Kambe's coupling scheme for a Heisenberg magnet on a graph of five sites and seven bonds

Site i has spin sᵢ and spin vector Sᵢ (ħ = 1). Find the lowest eigenvalue E₀, and the fields h at which the magnetization jumps when −hΣᵢ Sᵢᶻ is added, for
  (a) H = 3S₁·S₄ + 3S₁·S₅ + 3S₂·S₄ + 3S₂·S₅ + 3S₃·S₄ + 3S₃·S₅ − 2S₄·S₅, with all spins 1/2
  (b) H = S₁·S₄ + S₁·S₅ + S₂·S₄ + S₂·S₅ + S₃·S₄ + S₃·S₅ + S₄·S₅, with all spins 1/2
  (c) H = 2S₁·S₄ + 2S₁·S₅ + 2S₂·S₄ + 2S₂·S₅ + 2S₃·S₄ + 2S₃·S₅ + 5S₄·S₅, with spin 1 on sites 1, 2 and 3; 1/2 on sites 4 and 5
  (d) H = 2S₁·S₄ + 2S₁·S₅ + 2S₂·S₄ + 2S₂·S₅ + 2S₃·S₄ + 2S₃·S₅ + S₄·S₅, with all spins 1/2

(a) Let A = S₁ + S₂, B = A + S₃, C = S₄ + S₅, S = B + C. Then
  H = −2S₄·S₅ + 3B·C = −(3/2)B² − (5/2)C² + (3/2)S² + 3/2.
These squares commute, a group of spin p has the square p(p + 1), and only the triangle rule ties their spins. For each spin of each group, keep the least sum of the terms within it, with the spins of its two parts that reach it:
  For A, spin 0 gives 0; 1 gives 0
  For B, spin 1/2 from (0, 1/2) gives −9/8; 3/2 from (1, 1/2) gives −45/8
  For C, spin 0 gives 0; 1 gives −5
  For S, spin 1/2 from (3/2, 1) gives −45/8 − 5 + 9/8 = −19/2; 3/2 from (3/2, 1) gives −45/8 − 5 + 45/8 = −5; 5/2 from (3/2, 1) gives −45/8 − 5 + 105/8 = 5/2

So E₀ = −19/2 + 3/2 = −8, at total spin 1/2. Every square is at its own optimum. The slopes of the lower convex hull of the last line are the fields: the magnetization jumps to 3/2 at h = 9/2 and to 5/2 at h = 15/2.

(b) With the same groups,
  H = S₄·S₅ + B·C = −(1/2)B² + (1/2)S² − 3/4.
The least partial sums are
  For A, spin 0 gives 0; 1 gives 0
  For B, spin 1/2 from (0, 1/2) gives −3/8; 3/2 from (1, 1/2) gives −15/8
  For C, spin 0 gives 0; 1 gives 0
  For S, spin 1/2 from (3/2, 1) gives −15/8 + 3/8 = −3/2; 3/2 from (3/2, 0) gives −15/8 + 15/8 = 0; 5/2 from (3/2, 1) gives −15/8 + 35/8 = 5/2

So E₀ = −3/2 − 3/4 = −9/4, at total spin 1/2. Every square is at its own optimum. The magnetization jumps to 3/2 at h = 3/2 and to 5/2 at h = 5/2.

(c) With the same groups,
  H = 5S₄·S₅ + 2B·C = −B² + (3/2)C² + S² − 15/4.
The least partial sums are
  For A, spin 0 gives 0; 1 gives 0; 2 gives 0
  For B, spin 0 from (1, 1) gives 0; 1 from (0, 1) gives −2; 2 from (1, 1) gives −6; 3 from (2, 1) gives −12
  For C, spin 0 gives 0; 1 gives 3
  For S, spin 0 from (0, 0) gives 0; 1 from (2, 1) gives −6 + 3 + 2 = −1; 2 from (3, 1) gives −12 + 3 + 6 = −3; 3 from (3, 0) gives −12 + 12 = 0; 4 from (3, 1) gives −12 + 3 + 20 = 11

So E₀ = −3 − 15/4 = −27/4, at total spin 2. Minimizing each square separately would give −63/4, 133% too low. The magnetization jumps to 3 at h = 3 and to 4 at h = 11.

(d) With the same groups,
  H = S₄·S₅ + 2B·C = −B² − (1/2)C² + S² − 3/4.
The least partial sums are
  For A, spin 0 gives 0; 1 gives 0
  For B, spin 1/2 from (0, 1/2) gives −3/4; 3/2 from (1, 1/2) gives −15/4
  For C, spin 0 gives 0; 1 gives −1
  For S, spin 1/2 from (3/2, 1) gives −15/4 − 1 + 3/4 = −4; 3/2 from (3/2, 1) gives −15/4 − 1 + 15/4 = −1; 5/2 from (3/2, 1) gives −15/4 − 1 + 35/4 = 4

So E₀ = −4 − 3/4 = −19/4, at total spin 1/2. Every square is at its own optimum. The magnetization jumps to 3/2 at h = 3 and to 5/2 at h = 5.